The head of the 2 ← 0 band of ³⁹K²⁹Si

For the ⁴Σ⁻ state of ³⁹K²⁹Si, with electron spin ignored, let ρ = r/(3.074 Å) > 0 be the scaled bond length and z = 1 − 1/ρ. At rotational quantum number J, in cm⁻¹,

H_J = 0.1074(−d²/dρ² + J(J + 1)/ρ²) + V, V = 100100z² − 91000z³ − 89000z⁴ + 9000z⁵ + 1800000z⁶.

The constant B = 0.1074 belongs to the reduced mass 16.618 u. V was fitted to CCSD(T)/def2-TZVPP energies from 2.72 to 3.66 Å (rms error 0.5 cm⁻¹ about its unrounded minimum) and made to keep a single well outside that range; the rounded numbers define H_J.

Its eigenvalues are E(v, J), v = 0, 1, …. The R branch has lines R(J) = E(2, J + 1) − E(0, J). Find a J at which they stop rising and turn back, and prove it. All claims are about this model, not about experiment.

Bounds, including derived ones, are rounded outwards (lower ones down, upper ones up). Widths come from the rounded bounds, not all of which are printed.

An uncertified grid solution has rotational constants B₀ = 0.107081 and B₂ = 0.105803. With m = J + 1 the lines are then near 409.28 + 0.212884m − 0.001278m², highest at J ≈ 82.3. The centrifugal term −4Dm³, with D = 0.1074²/100100 = 1.15×10⁻⁷, moves this to 78.8, and the grid's own lines peak at J = 78. A proof needs opposite signs for

R(78) − R(77) = E(2, 79) − E(2, 78) − E(0, 78) + E(0, 77),
R(79) − R(78) = E(2, 80) − E(2, 79) − E(0, 79) + E(0, 78).

Upper bounds alone decide neither. Sharp lower bounds up to v = 2 need a rough one on v = 3. Sturm's theorem gives V ≥ 78700z² on z < 1. This Kratzer potential has the exact levels 78700·(1 − g/n²), with g = 78700/0.1074 = 732774.674 and n = v + ½ + √(g + (J + ½)²). Hence E(3, 77) ≥ 1271.6 (n = 863.023661), E(3, 78) ≥ 1287.9 (n = 863.114404), E(3, 79) ≥ 1304.4 (n = 863.206301) and E(3, 80) ≥ 1321.1 (n = 863.299351).

At J = 79, the 3 functions ρ^(951.5 + k) exp(−940ρ), k = 0, 1, 2, have Ritz values θ = 775.613, 977.145, 1176.903, rounded up. The residuals (H − θᵢ)φᵢ of the Ritz vectors have the Gram matrix

G ≈ [7.589, −3.156, 1.276; −3.156, 29.64, −10.80; 1.276, −10.80, 71.74].

The distances to 1304.4 are d = 528.8, 327.3, 127.5. Lehmann's lower bounds are the eigenvalues of the matrix form of Temple's formula,

θᵢδᵢⱼ − Gᵢⱼ/√(dᵢdⱼ) ≈ [775.598, 0.008, −0.005; 0.008, 977.054, 0.053; −0.005, 0.053, 1176.340],

namely E(0, 79) ≥ 775.598, E(1, 79) ≥ 977.053 and E(2, 79) ≥ 1176.339.

The table's first two rows take their upper bounds from ρ^951.5 to ρ^953.5, times exp(−940ρ), and each later row adds one power at either end. Widths of enclosures are relative to 2B = 0.2148, the spacing of lines near the band's origin. Bounds that are not printed are kept to 7 decimals. Lehmann's times leave out optimizing the Kratzer potential and the exponents.

lower bounds | width of E(0, 79) | width of E(2, 79) | R(78) − R(77) | R(79) − R(78) | time
Kratzer | 5560% | 24200% | [−64, 65] | [−64, 65] | 300 ms
Lehmann, 3 functions | 7.0% | 263% | [−0.6, 0.6] | [−0.6, 0.6] | 20 ms
Lehmann, 5 functions | 0.0025% | 250% | [−0.6, 0.6] | [−0.6, 0.6] | 20 ms
Lehmann, 7 functions | 9.3×10⁻⁵% | 0.23% | [0.0022, 0.0033] | [−0.00053, 0.00046] | 30 ms
Lehmann, 9 functions | 4.7×10⁻⁵% | 0.0073% | [0.002750, 0.002781] | [−0.000062, −0.000028] | 30 ms
Lehmann, 11 functions | 4.7×10⁻⁵% | 9.3×10⁻⁵% | [0.0027659, 0.0027666] | [−0.0000443, −0.0000437] | 40 ms
Lehmann, 13 functions | 4.7×10⁻⁵% | 4.7×10⁻⁵% | [0.0027660, 0.0027664] | [−0.0000442, −0.0000438] | 50 ms

Both signs are first decided with 9 functions. The last row gives

J | E(0, J) | E(2, J + 1) | R(J)
77 | [742.4233128, 742.4233129] | [1160.2960387, 1160.2960388] | [417.8727258, 417.8727260]
78 | [758.9091007, 758.9091008] | [1176.7845928, 1176.7845929] | [417.8754920, 417.8754922]
79 | [775.6005285, 775.6005286] | [1193.4759766, 1193.4759767] | [417.8754480, 417.8754482]

So the R branch of ³⁹K²⁹Si turns back at J = 78, about 8.60 cm⁻¹ above the band's origin. The rigid estimate 82.3 is 4 lines too late, and the corrected one, 78.8, is 1 line too late.

Gaps and ratios use the printed bounds unless stated. Intermediate decimals and uncertified values are each rounded from full precision.